14 particles with the Riesz repulsion 1/r² in a periodic 3D cell

14 identical classical particles lie in a periodic cell of volume 14, which is the primitive cell of a bcc lattice. They and their images interact by v(r) = 1/r², in a uniform neutralizing background. Enclose e₀, the least value of the energy per particle e.

Bounds, including those on the frustration, are rounded outwards (lower ones down, upper ones up). Gaps come from the printed bounds.

The edges are 2.63, 2.63, 2.63, and the wave exp(2πik·x) with indices (n₁ n₂ n₃) has k² = q/4.61, where q = n₁² + n₂² + n₃² + n₁n₂ + n₁n₃ + n₂n₃. Take Ewald's split v = s + w with s = ∫ exp(−τr²) dτ over τ > π, and let a hat denote the Fourier transform. Then e = b + ½ Σ s(r) + ½ Σ m ŵ(k). The first sum is over a particle's partners and images, averaged over particles, and the second over k ≠ 0, with m = |Σ exp(2πik·x)|²/196. The constant is b = [−ŝ(0) − w(0)]/2 = −4.71239. Both sums are nonnegative, so e₀ ≥ −4.713.

A Bravais lattice fits if its reciprocal basis has integer indices with determinant ±14. The best found are:
basis | q | first three r (partners) | ½ Σ s | ½ Σ m ŵ | e, at most
(1 −1 −2) (2 −1 1) (1 2 −1) | 5, 5, 5 | 1.035 (6), 1.283 (6), 1.315 (2) | 0.11029 | 0.09769 | −4.5044
(0 2 −2) (2 −1 −2) (1 0 2) | 4, 5, 7 | 0.945 (2), 1.063 (2), 1.127 (2) | 0.1263 | 0.1151 | −4.4709
(0 2 0) (1 −2 2) (3 −1 −1) | 4, 5, 6 | 0.945 (2), 1.063 (2), 1.106 (2) | 0.12941 | 0.11745 | −4.4655
(1 0 1) (1 −3 0) (1 2 −3) | 3, 7, 7 | 0.939 (2), 0.97 (2), 0.988 (2) | 0.179 | 0.193 | −4.340
The best of 304 numerical descents is lower by 0.0045. A particle's nearest partners average 0.14 at 0.96, 0.86 at 1.01, 1.29 at 1.04–1.05, 1.29 at 1.06–1.07, 0.43 at 1.08 and 1.29 at 1.10, and its verified energy gives e₀ ≤ −4.5089.

Following Delsarte and Yudin, move a function g(x) = Σ g_k cos(2πk·x)/14 from the first sum to the second. Both stay nonnegative if g lies below s summed over images and g_k ≥ −ŵ(k), and the bound rises by [g₀ − g(0)]/2. Linear programs find g, and Taylor bounds on boxes prove the inequality. Gaps are relative to the 0.203 between b and the upper bound. Unused waves have g_k = 0, so their ½ Σ m ŵ is dropped, which is listed for the best trial on the same scale. The relaxed (dual) optimum can give an unused wave an impossible m ≤ −0.002, and the first with k² < 5.5 is named.
q up to | waves | lower bound | gap | dropped | violated | seconds
1 | 12 | −4.692 | 90% | 48% | m(1 1 −1) = −0.57 | 0.09
3 | 42 | −4.627 | 58% | 44% | m(2 0 0) = −0.065 | 0.1
5 | 78 | −4.5830 | 37% | 14% | m(3 1 −2) = −0.13 | 0.3
11 | 224 | −4.5339 | 12% | under 0.1% | m(4 0 −2) = −0.044 | 0.3
16 | 380 | −4.5333 | 12% | under 0.1% | m(5 −1 −1) = −0.16 | 0.5
22 | 626 | −4.5333 | 12% | under 0.1% | m(6 −2 −2) = −0.078 | 0.5
So −4.5333 ≤ e₀ ≤ −4.5089.

Some waves of the best certificate, with m averaged over those related by symmetry (uncertified; 0 means zero within the solvers' tolerance):
indices | number | q | k | ŵ | ŵ + g_k | m, relaxed | m, trial
(1 0 0) | 12 | 1 | 0.466 | 1.64 | 1.72 | 0 | 1×10⁻⁵
(1 1 −1) | 6 | 2 | 0.659 | 0.471 | 0.459 | 0 | 0.0002
(2 0 −1) | 24 | 3 | 0.807 | 0.168 | 0.130 | 0 | 0.0036
(2 0 0) | 12 | 4 | 0.931 | 0.0660 | 0.0327 | 0 | 0.016
(2 1 −1) | 24 | 5 | 1.041 | 0.0273 | 0 | 0.16 | 0.17
(3 −1 −1) | 8 | 6 | 1.141 | 0.0117 | 0 | 0.37 | 0.25
(3 0 −1) | 48 | 7 | 1.232 | 0.00513 | 0 | 0.13 | 0.12
(2 2 −2) | 6 | 8 | 1.317 | 0.00229 | 0 | 0.26 | 0.039
(3 0 0) | 12 | 9 | 1.397 | 0.00104 | 0 | 0.0051 | 0.021
Over all waves, and from unrounded values, the trial's ½ Σ (ŵ + g_k) m is 46% of the gap, with 23% from (2 0 −1), and its pairs' s − g is the rest.

The infinite fcc crystal has e = −4.53718. This cell provably frustrates it, by between 0.0038 and 0.029 per particle.